Bound states of a waveguide link with two leads

· · ← A · ·
· · · B C D
· E F G · ·
H I · J K ·
↓ · · L · ·

A to L are unit squares. Each arrow continues its row or column to infinity. With hard walls, bound the eigenvalues λₙ of −∇² below the continuum.

Bounds are rounded outwards (lower ones down, upper ones up). Gaps and binding energies come from the printed numbers.

The leads are 1 wide, so the continuum's edge is π² = 9.869604. Cutting off the leads and separating these pieces, with Neumann conditions on all sides that aren't entirely wall, can only lower any level that lies below the edge:

piece | size | hard on | levels/π²
ABGJ | 1×4 | top | 0 + (1/8)² = 1/64; 0 + (3/8)² = 9/64; 0 + (5/8)² = 25/64; 0 + (7/8)² = 49/64; too high: 1 + (1/8)² = 65/64
CD | 2×1 | right, bottom, top | too high: (1/4)² + 1 = 17/16
E | 1×1 | left, top | (1/2)² + (1/2)² = 1/2; too high: (1/2)² + (3/2)² = 5/2
F | 1×1 | bottom, top | too high: 0 + 1 = 1
HI | 2×1 | left, right | (1/2)² + 0 = 1/4; too high: 1 + 0 = 1
K | 1×1 | right, bottom, top | too high: (1/2)² + 1 = 5/4
L | 1×1 | left, right, bottom | too high: 1 + (1/2)² = 5/4

With six values below 1, at most six levels lie there. Hard walls around ABGJL give 26/25, too high to show binding.

Cut each lead off. A hard wall at the cut raises the levels. A Robin wall with the coefficient κ = √(t − ε), where t is that lead's threshold, can only lower any level that lies below the energy ε. With ε at the edge, finite elements (Lehmann–Goerisch from below, Ritz from above) bracket the count:

lead kept, in widths | Robin levels ≥ | hard levels ≤ | count | time
0 | 6.731, 7.523, 7.719, 9.277, 9.981 | 6.964, 8.290, 8.620, 10.14 | 3 to 4 | 0.4 s
1/2 | 6.879, 7.950, 8.071, 9.413, 10.00 | 6.909, 8.096, 8.307, 9.797, 10.95 | 4 | 0.5 s
3/2 | 6.893, 8.018, 8.174, 9.489, 9.953 | 6.896, 8.029, 8.194, 9.592, 10.33 | 4 | 0.5 s

Putting ε at each level gives the lower bounds below, and trial tails that decay at the rate κ give the upper ones. Binding is the edge minus the upper bound.

n | κ | lower | upper | binding/edge | gap/binding
1 | 1.724 | 6.89423 | 6.89457 | 30.1% | 0.011%
2 | 1.358 | 8.02354 | 8.02381 | 18.7% | 0.015%
3 | 1.298 | 8.18397 | 8.18427 | 17.1% | 0.018%
4 | 0.5807 | 9.53208 | 9.53225 | 3.42% | 0.050%

So exactly four levels lie below the edge. The maps give the trial probabilities in percent (uncertified), with the sign of ψ, or ± where both signs matter.

n = 1, with 1% in the leads:
 ·  ·  ·  5  ·  ·
 ·  ·  · 26  5 <1
 ·  1  7 35  ·  ·
<1 <1  · 17  2  ·
 ·  ·  ·  1  ·  ·

n = 2, with 4% in the leads:
  ·   ·   · −14   ·   ·
  ·   ·   · −26  −7  <1
  ·  +2  +2  ±5   ·   ·
 +2  +3   · +26  +6   ·
  ·   ·   ·  +3   ·   ·

n = 3, with 6% in the leads:
  ·   ·   ·  <1   ·   ·
  ·   ·   ·  +1  <1  <1
  · +22  +4  −1   ·   ·
+24 +34   ·  −6  −1   ·
  ·   ·   ·  −1   ·   ·

n = 4, with 20% in the leads:
  ·   ·   · +12   ·   ·
  ·   ·   ·  ±3  <1  <1
  ·  −4 −13 −14   ·   ·
 +7  ±1   · +16  +5   ·
  ·   ·   ·  +5   ·   ·